Second-order bounds on the valence population of N in HNF⁻

HNF⁻ lies in the yz plane, with z pointing from N to F and H on the +y side. It has N–H = 1.05 Å, N–F = 1.56 Å and ∠HNF = 95°. Ĥ is the Coulomb Hamiltonian of 14 electrons (4 more are frozen) in 9 orbitals: 3a′² 4a′² 5a′² 1a″² 6a′² 7a′² 2a″² of Hartree–Fock (RHF) in aug-cc-pVDZ, and the 2 virtual combinations closest to the STO-3G space. Its rounded integrals define a finite-basis problem, not the continuum one. Energies are in Eh, with totals counted from E(RHF) = −154.357 Eh. The Fock levels are 3a′ −1.254 (92% on F), 4a′ −0.746 (68% on N), 5a′ −0.368 (70% on F), 1a″ −0.347 (92% on F), 6a′ −0.316 (77% on F), 7a′ −0.199 (65% on N), 2a″ −0.093 (91% on N), 8a′ 0.589 (75% on N) and 9a′ 0.847 (55% on H). Percentages are uncertified weights of orbitals on atoms and, below, of vectors in excitations i → a of the RHF determinant (only the largest are listed).

ψ is the lowest of 302 ¹A′ states (in Cs), and A is the valence population of N, the number of electrons in its atomic orbitals. Operators are projected on these states. Atomic orbitals are the valence STO-3G functions, projected on the active orbitals and Löwdin-orthogonalized. Enclose ⟨A⟩ in ψ with a width quadratic in the error of the trial states φ: Ritz vectors in the Hartree–Fock determinant's Krylov spaces. A sharp floor under the second level may be used. Bounds are rounded outwards. Widths are taken from the printed bounds; other table entries, intermediate steps and diagnostics use unrounded values.

As exceptions, shares of the width and ratios quoted in the text come from the printed numbers. The bound s on the sine of φ's angle to ψ is rounded up.

The one-electron matrix of A has the rounded eigenvalues 0 (×5), 1 (×4). Filling the unrounded ones from either end with 7 pairs gives A₋ = 4 ≤ A ≤ A₊ = 8. The second ¹A′ level (84% 7a′ → 8a′), rounded down, is β = 0.271. A verified Cholesky factorization of Ĥ − β plus a rank-one term proves that only ψ lies below it (this step needs the whole matrix, and is not timed below). Let E and a be the means in φ, r = (Ĥ − E)φ, σ = ‖r‖ and f = (A − a)φ. By Temple and Eckart, the sine of φ's angle to ψ is at most s = σ/√(σ² + (β − E)²).

For x ⊥ φ, subtracting [Ĥ, |x⟩⟨φ| − |φ⟩⟨x|] from A leaves ⟨A⟩ unchanged since ψ is an eigenstate (the hypervirial theorem). In φ, the mean becomes a′ = a − 2⟨r, x⟩ and the spread ρ = ‖f − Kx‖, where K is Ĥ − E projected off φ. Splitting ψ along and across φ then puts ⟨A⟩ between a′ ∓ 2sρ + s²(A∓ − a′ ∓ 2σ‖x‖), and solving Kx ≈ f removes the term linear in s.

Krylov 6 has E = −0.0555 and σ = 0.01419, so s = 0.01419/√(0.01419² + 0.3265²) ≈ 0.0435. It has a = 5.63596, ‖f‖ = 0.8077 and ⟨r, f⟩ = −0.000768. On f, K has mean 1.0036 and root mean square 1.0478, so the best multiple is x = (1.0036/1.0478²) f = 0.914 f, with ρ = 0.8077×√(1 − (1.0036/1.0478)²) ≈ 0.232. With x minimizing ρ among m vectors f, Kf, …:
m | ms | ρ | ‖x‖ | a′ | 2sρ | lower | upper
0 | – | 0.808 | 0 | 5.63596 | 0.0701 | 5.56 | 5.72
1 | 0.8 | 0.232 | 0.738 | 5.63736 | 0.0201 | 5.614 | 5.662
2 | 4 | 0.135 | 0.836 | 5.63808 | 0.0117 | 5.623 | 5.655
4 | 6 | 0.0430 | 0.911 | 5.63852 | 0.00374 | 5.631 | 5.647
8 | 10 | 0.00697 | 0.927 | 5.63882 | 0.000605 | 5.6350 | 5.6440
16 | 14 | 0.000290 | 0.929 | 5.63882 | 2.52×10⁻⁵ | 5.6356 | 5.6434
32 | 20 | 1.23×10⁻⁷ | 0.929 | 5.63882 | 1.06×10⁻⁸ | 5.6356 | 5.6434

At m = 16 the bounds are 5.63882 − 2.52×10⁻⁵ − 0.00188×(1.639 + 0.026) and 5.63882 + 2.52×10⁻⁵ + 0.00188×(2.361 + 0.026). The two terms in ρ are then 0.65% of the width, against 88% at m = 0. The last x is 37% 6a′ → 8a′, 15% 7a′ → 9a′ and 11% 4a′ → 9a′, and its largest contributions to a′ − a are 0.0033 (6a′ → 8a′), 0.0011 (5a′ → 8a′) and −0.0010 (7a′ → 9a′).

Diagonalization gives 5.638825, from which these errors are counted. Each row uses the first m within 15% of its best width, and the last column divides its width by 0.0459, the distance from RHF's 5.5929 to the uncertified true 5.6388 (A₋ or A₊ marks a bound no better than that):
φ | dimension | σ | s | error of a | of the last a′ | width at m = 0 | m used | lower | upper | relative width
RHF | 1 | 0.294 | 0.736 | −0.046 | 0.0039 | 4.0 | 4 | 4.3 | 7.4 | 68
Krylov 2 | 2 | 0.109 | 0.322 | −0.038 | −0.00024 | 1.5 | 4 | 5.41 | 5.94 | 12
Krylov 4 | 4 | 0.0359 | 0.110 | −0.017 | −8.8×10⁻⁵ | 0.41 | 8 | 5.616 | 5.670 | 1.2
Krylov 6 | 6 | 0.0142 | 0.0435 | −0.0029 | −9.3×10⁻⁶ | 0.16 | 16 | 5.6356 | 5.6434 | 0.17
Krylov 8 | 8 | 0.00441 | 0.0136 | −0.00034 | −1.3×10⁻⁶ | 0.045 | 16 | 5.63851 | 5.63927 | 0.017
Krylov 12 | 12 | 0.000624 | 0.00192 | 2.0×10⁻⁵ | 3.6×10⁻⁸ | 0.0063 | 16 | 5.638817 | 5.638835 | 0.00039

From Krylov 2 to Krylov 12, s falls 170-fold, the plain width 240-fold and the corrected one 29000-fold. The RHF value, 5.5928733, is first excluded by Krylov 4, and Krylov 12 proves that correlation in this space raises ⟨A⟩ by 0.045943 to 0.045962. The net charge on N, 5 − ⟨A⟩, lies in [−0.638835, −0.638817]. Of the uncertified shift, 0.0459, changes of occupation (chiefly 4a′ −0.011, 6a′ −0.030, 7a′ −0.023, 8a′ +0.052 and 9a′ +0.028) supply 0.0184. The other 0.0275 is off-diagonal, A_pq times the density matrix, with its largest terms from 6a′–8a′ (2×0.327×0.0488 ≈ 0.032), 7a′–9a′ (2×0.264×(−0.0207) ≈ −0.011) and 5a′–8a′ (2×0.156×0.0286 ≈ 0.0089).

Changing ∠HNF from 95°, with new orbitals, Krylov 12 gives:
∠HNF | RHF | range | s | m | ρ | a′ | lower | upper
90° | 5.591 | [4, 8] | 0.0020 | 16 | 0.00018 | 5.636780 | 5.636772 | 5.636790
120° | 5.623 | [4, 8] | 0.0033 | 16 | 0.00048 | 5.670253 | 5.670231 | 5.670282
140° | 5.667 | [4, 8] | 0.0081 | 16 | 0.0011 | 5.71720 | 5.71706 | 5.71737
160° | 5.759 | [4, 8] | 0.027 | 16 | 0.0035 | 5.8051 | 5.8035 | 5.8069

So ⟨A⟩ rises at each step from 90° to 160°.